Whole electrons as constraints: HNOH⁻ as the N–O bond stretches, (4e, 4o)

The model geometry is C1, with these bond lengths in Å: N–O 1.51; N–H1 1.05; O–H2 0.96. Angles: H1–N–O 99°, H2–O–N 101°. Dihedral: H1–N–O–H2 −101°. From there N–O is set to r = 1.51, 3, 3.8 and 4.8 Å, the pieces moving rigidly. At each point H is the Coulomb Hamiltonian of 4 electrons in the 4 active orbitals of a singlet CASSCF/cc-pVDZ solution, with 7 inner orbitals kept full. This finite model is defined by its integrals in double precision, and its lower bounds say nothing about the continuum.

The active orbitals are rotated to diagonalize their Löwdin population on one side of the bond, A (N and H1), assigned to A if that exceeds ½, and made natural within each side. At 4.8 Å, A has orbital 1 of these:
1: N 2p
2: σ(O–H2); O 2p 65%, H2 1s 30%
3: O 2p
4: σ*(O–H2); H2 1s 60%, O 2p 23%

E(r) is H's lowest singlet eigenvalue, in millihartree (mEh) from −130.369 hartree, and the stretching energy is E(4.8 Å) − E(1.51 Å). Do the density-matrix lower bounds share out fractions of an electron, and what does it buy to forbid that?

Energy bounds are rounded outwards (lower ones down, upper ones up). The gaps and percentages that follow come from the printed numbers, and are rounded up where marked ≤.

⟨H⟩ is linear in the one- and two-electron density matrices (the moments), so its minimum under conditions that every state obeys is a lower bound, here certified in interval arithmetic. The minimizing moments are called the optimum. With annihilators a, occupations n = a†a and their total N, ⟨B†B⟩ ≥ 0 for any linear combination B of monomials aa (D), a†a† (Q) or a†a (G). For aaa (T1) or a†aa (T2), the three-electron terms cancel in ⟨B†B + BB†⟩ ≥ 0. The moments are spin-invariant, and obey the sum rules ⟨X(N − 4)⟩ = ⟨XS_z⟩ = 0 for X = 1 or a†a.

A count K, meaning a sum of occupations with integer coefficients, has integer eigenvalues, so ⟨(K − j)(K − j − 1)⟩ ≥ 0 for every whole j. This cut is linear in the moments. It says that if ⟨K⟩ has the fractional part f, then K's variance is at least f(1 − f), where G only asks for 0.

Full CI gives a numerically exact trial state Ψ, and a stretching energy of 98.469 mEh. Each lower bound below is followed by its gap to the trial energy, as a share of that. N_A counts the active electrons on A, and is listed by its mean and variance (rounded and uncertified).
r | E ≤ | N_A in Ψ | E ≥ by DQG | its N_A | E ≥ by DQG+T1+T2 | its N_A
1.51 Å | −0.247 | 0.832, 0.363 | −2.220 (2.0%) | 0.832, 0.359 | −0.331 (0.085%) | 0.832, 0.363
3 Å | 89.211 | 0.939, 0.061 | 87.03 (2.2%) | 0.937, 0.062 | 89.179 (0.032%) | 0.938, 0.061
3.8 Å | 97.249 | 0.999, 0.001 | 96.274 (0.99%) | 0.996, 0.004 | 97.248 (≤ 0.0011%) | 0.999, 0.001
4.8 Å | 98.222 | 1.000, 0.000 | 97.533 (0.70%) | 0.999, 0.001 | 98.221 (≤ 0.0011%) | 1.000, 0.000
At 4.8 Å neither optimum clearly breaks the cut for N_A, but other counts can still be too sharp.

At 4.8 Å, Ψ has the leading weights |1210⟩ 0.9878, |1012⟩ 0.0107, |1111⟩ 0.0015 (digits are occupations), and the mean occupations 1.00, 1.98, 1.00, 0.02. The DQG optimum has 1.00, 1.98, 1.00, 0.02. A search over coefficients 0 and ±1 now adds, one at a time, cuts that are violated by over 0.001 (n with no arrow counts both spins). Each line describes the optimum under the cuts above it, only the first few are shown, and a sum marked ≈ was taken before rounding. From DQG, each line's cut is the best of up to six tried.

From DQG, where E ≥ 97.533:
K = n₁↑ + n₂↑ + n₄↓ − n₂↓ − n₄↑ has the mean 0.4994 and the variance 0.2442, below 0.4994×0.5006 = 0.2500 (in Ψ, 0.5000 and 0.2521). Imposing ⟨K(K − 1)⟩ ≥ 0 gives E ≥ 97.543, with 1.5% of the gap closed.

The lower bounds after a few rounds of such cuts, with the share of each gap that the cut for N_A alone closes, and that all of them close (– if the search found none violated by over 0.001 at the start, or there was no gap):
r | DQG and cuts | N_A alone | all cuts | DQG+T1+T2 and cuts | N_A alone | all cuts
1.51 Å | −2.220 (2.0%) | – | – | −0.331 (0.085%) | – | –
3 Å | 87.03 (2.2%) | – | – | 89.179 (0.032%) | – | –
3.8 Å | 96.274 (0.99%) | – | – | 97.248 (≤ 0.0011%) | – | –
4.8 Å | 97.543 (0.69%) | – | 1.5% | 98.221 (≤ 0.0011%) | – | –

At 4.8 Å, DQG with cuts (0.5 s, the whole search included) is still looser than DQG+T1+T2 without (0.1 s). In this orbital space the stretching energy is at least 97.533 − (−0.247) = 97.78 mEh by DQG, and at least 98.221 − (−0.247) = 98.468 by DQG+T1+T2.